Bounds on ground-state correlations in the Hubbard model on the chain of linked squares at n = 1/2

Spin-½ electrons move on an infinite one-dimensional lattice with sites A, B, C and D in each cell. Each cell's bonds, with the far end's cell offset in brackets, are of two types:
  α (in squares): A–B, A–C, B–D, C–D
  β (links): D–A(1)
Coordination numbers are 3 for A and D, and 2 for B and C.

  H = −Σ_bonds t T_ij + Σ_sites U d_i,

with T_ij = Σ_σ (c†_iσ c_jσ + h.c.), n_i = n_i↑ + n_i↓ and d_i = n_i↑ n_i↓. Here t = 1 and U = 6. There are n = 1/2 electrons per site, or 2 per cell, and e is the ground-state energy per site. What can be proved about ⟨d(B0)⟩ and ⟨n(A0)⟩ and about other local means, in any ground state averaged over the translations and point symmetries of H? Sites are named by position, so B1 is site B of cell 1.

Bounds and proved ranges are rounded outwards (lower ends down, upper ends up), and a tiny safety margin can shift even round values. Percentages and ratios come from the printed numbers.

Averaging also over spin rotations changes none of the means bounded here. The state's expectation values (moments) have the given density, and obey four more kinds of constraint. Minimizing and maximizing a mean over all symmetric moments that do so is a semidefinite program, whose dual certifies the range.

Positivity: ⟨O†O⟩ ≥ 0 for every O on one bond, and for all linear combinations of the following. Operators are taken from windows: those of radius 0 to 3, counted in bonds, around the site B0 hold 1, 3, 6 and 10 sites. The largest supplies c_i; b_i. That of radius 2 supplies S_i; {n_i, n_i²}; c_i c_i; c†_i c_j; c_i c_j; ñ_i c_j; S_i c_j; c†_i c_j c_j; S_i S_j. Here a pair i, j is a bond; ñ_i = n_i − 1; b_iσ = (2n_i,−σ − 1)c_iσ; S is the spin. Adjoints and all spin components are included. Positivity is also imposed for all O on the sites B0 C0 D0 A1. These involve 817 moments and give e ≥ −0.9080.

Energy: a ground state lies below every trial state. Uncorrelated sites, filled at random so as to minimize just the on-site terms, have energy 0. A Hartree–Fock state (local spins up to 0.18, hardly any net spin) gives e ≤ −0.7325. Matrix-product states of bond dimension 16 and 40 give e ≤ −0.8863 and −0.8872. So the moments' energy is held below −0.8872.

Stationarity: ⟨[H, O]⟩ = 0 for every number-conserving O. A search among O of low degree gave 30 independent equations with no new moments, raising the bound to −0.9073. Of four simple examples, the three most violated without stationarity follow. We write P_ij = c†_i↑ c†_i↓ c_j↓ c_j↑ + h.c., X_ij = Σ_σ (c†_iσ c_jσ + h.c.) n_i,−σ, Y_ij = Σ_σ (c†_iσ c_jσ + h.c.)(n_i,−σ − n_j,−σ)², S_ij = ½ c†_i σ c_j + h.c. (σ being the Pauli matrices) and R_kij = c†_k↑ c†_k↓ (c_i↓ c_j↑ + c_j↓ c_i↑) + h.c.
O = Σ_σ c†_iσ c_jσ − h.c., with i = B1, j = A1, gives after merging equivalent terms
  −2⟨n(A1)⟩ + 2⟨n(B1)⟩ − 6⟨X(A1,B1)⟩ + 6⟨X(B1,A1)⟩ − ⟨T(A1,D1)⟩ + ⟨T(B1,C1)⟩ + ⟨T(D0,B1)⟩ = 0.
From the best trial state's unrounded means these terms are about −1.05, 0.95, −0.79, 0.63, −0.73, 0.80 and 0.19, which cancel to two decimals. Without stationarity, the moments found at the lowest and highest ⟨d(B0)⟩ make it −0.54 and 0.63.
O = Σ_σ n_i,−σ c†_iσ c_jσ − h.c., with i = B1, j = A1, gives after merging equivalent terms
  4⟨d(B1)⟩ − ⟨n(A1) n(B1)⟩ + 4⟨S(A1)·S(B1)⟩ + 2⟨P(A1,B1)⟩ − 3⟨X(A1,B1)⟩ + 3⟨X(B1,A1)⟩ + 3⟨Y(A1,B1)⟩ + ⟨X(B1,C1)⟩ + ⟨X(B1,D0)⟩ − 0.5⟨n(B1) T(A1,D1)⟩ + 2⟨S(B1)·S(A1,D1)⟩ + ⟨R(B1,A1,D1)⟩ = 0.
From the best trial state's unrounded means these terms are about 0.04448, −0.15436, −0.37476, 0.04876, −0.39381, 0.31296, 0.69699, 0.12557, 0.02527, −0.10252, −0.35092 and 0.12236, with sum 0.00002. Without stationarity, the moments found at the lowest and highest ⟨d(B0)⟩ make it −0.60 and 0.60.
O = Σ_σ n_i,−σ c†_iσ c_jσ − h.c., with i = A1, j = B1, gives after merging equivalent terms
  4⟨d(A1)⟩ − ⟨n(A1) n(B1)⟩ + 4⟨S(A1)·S(B1)⟩ + 2⟨P(A1,B1)⟩ + 3⟨X(A1,B1)⟩ − 3⟨X(B1,A1)⟩ + 3⟨Y(A1,B1)⟩ + ⟨X(A1,D1)⟩ − 0.5⟨n(A1) T(B1,C1)⟩ + 2⟨S(A1)·S(B1,C1)⟩ + ⟨R(A1,B1,C1)⟩ − 0.5⟨n(A1) T(D0,B1)⟩ + 2⟨S(A1)·S(D0,B1)⟩ + ⟨R(A1,D0,B1)⟩ = 0.
From the best trial state's unrounded means these terms are about 0.072, −0.154, −0.375, 0.049, 0.394, −0.313, 0.697, 0.137, −0.147, −0.375, 0.135, 0.003, −0.192 and 0.069, which cancel to three decimals. Without stationarity, the moments found at the lowest and highest ⟨d(B0)⟩ make it −0.04 and −0.04.

Stability: the state is a ground state of H − μN for some chemical potential μ, so ⟨O†[H − μN, O]⟩ ≥ 0. This is imposed for linear combinations of one-site operators from the window of radius 2. Since μ is unknown, they have to conserve N. For Hermitian O it is the sum rule ⟨[O, [H, O]]⟩ ≥ 0:
  O = d(B0) gives 2⟨X(B0,A0)⟩ ≥ 0;
  O = n(B0) gives 2⟨T(A0,B0)⟩ ≥ 0.

The table has the proved ranges as constraints are added, and then as some are weakened again.
constraints | ⟨d(B0)⟩ | ⟨n(A0)⟩ | seconds
single bonds and energy | 0.0000 to 0.0910 | 0.193 to 0.853 | 0.1
positivity and energy | 0.0009 to 0.0272 | 0.443 to 0.641 | 9
+ stationarity | 0.0072 to 0.0159 | 0.507 to 0.585 | 8
+ stability | 0.0072 to 0.0159 | 0.507 to 0.585 | 9
all four, with the mean-field ceiling −0.7325 | 0.0006 to 0.0502 | 0.388 to 0.710 | 9
no energy ceiling | 0.0000 to 0.3458 | 0.122 to 1.001 | 7
no energy ceiling and no stability | 0.0000 to 0.4558 | 0.041 to 1.001 | 8
For ⟨d(B0)⟩, stationarity narrows the range by 67%. With no ceiling it is 40 times as wide, and there stability cuts 24% of the range. For ⟨n(A0)⟩, stationarity narrows the range by 61%. With no ceiling it is 11 times as wide, and there stability cuts 8.4% of the range.

With all constraints, the proved ranges are these, beside uncertified values.
mean | bonds apart | proved range | best trial state | mean field
⟨n(A0)⟩ | 0 | 0.507 to 0.585 | 0.525 | 0.546
⟨n(B0)⟩ | 0 | 0.415 to 0.493 | 0.475 | 0.454
⟨d(B0)⟩ | 0 | 0.0072 to 0.0159 | 0.0111 | 0.0286
⟨d(A0)⟩ | 0 | 0.014 to 0.029 | 0.018 | 0.041
⟨T(A0,B0)⟩ | 1 | 0.773 to 0.870 | 0.847 | 0.810
⟨T(D0,A1)⟩ | 1 | 0.425 to 0.817 | 0.510 | 0.528
⟨T(B0,C0)⟩ | 2 | 0.625 to 0.850 | 0.798 | 0.673
⟨T(A0,D0)⟩ | 2 | 0.431 to 0.805 | 0.727 | 0.596
⟨S(D0)·S(A1)⟩ | 1 | −0.156 to 0.026 | −0.030 | −0.059
⟨S(A0)·S(B0)⟩ | 1 | −0.107 to −0.060 | −0.094 | −0.056
⟨S(B0)·S(A1)⟩ | 2 | −0.076 to 0.028 | −0.006 | −0.004
⟨n(D0) n(A1)⟩ | 1 | 0.179 to 0.323 | 0.241 | 0.263
⟨n(A0) n(B0)⟩ | 1 | 0.134 to 0.184 | 0.154 | 0.135
⟨n(A0) n(D0)⟩ | 2 | 0.177 to 0.353 | 0.240 | 0.253
⟨n(B0) n(A1)⟩ | 2 | 0.170 to 0.309 | 0.245 | 0.241
⟨n(B0) n(C0)⟩ | 2 | 0.100 to 0.219 | 0.180 | 0.150

The sign of the spin correlation is antiferromagnetic for ⟨S(A0)·S(B0)⟩, and left open for ⟨S(D0)·S(A1)⟩ and ⟨S(B0)·S(A1)⟩. The ranges prove, for instance, ⟨n(A0)⟩ > ⟨n(B0)⟩. They exclude the mean-field value of ⟨d(B0)⟩, ⟨d(A0)⟩ and ⟨S(A0)·S(B0)⟩. The energy itself is known to 2.3% of the 0.8872 gained over the uncorrelated sites: −0.9073 ≤ e ≤ −0.8872.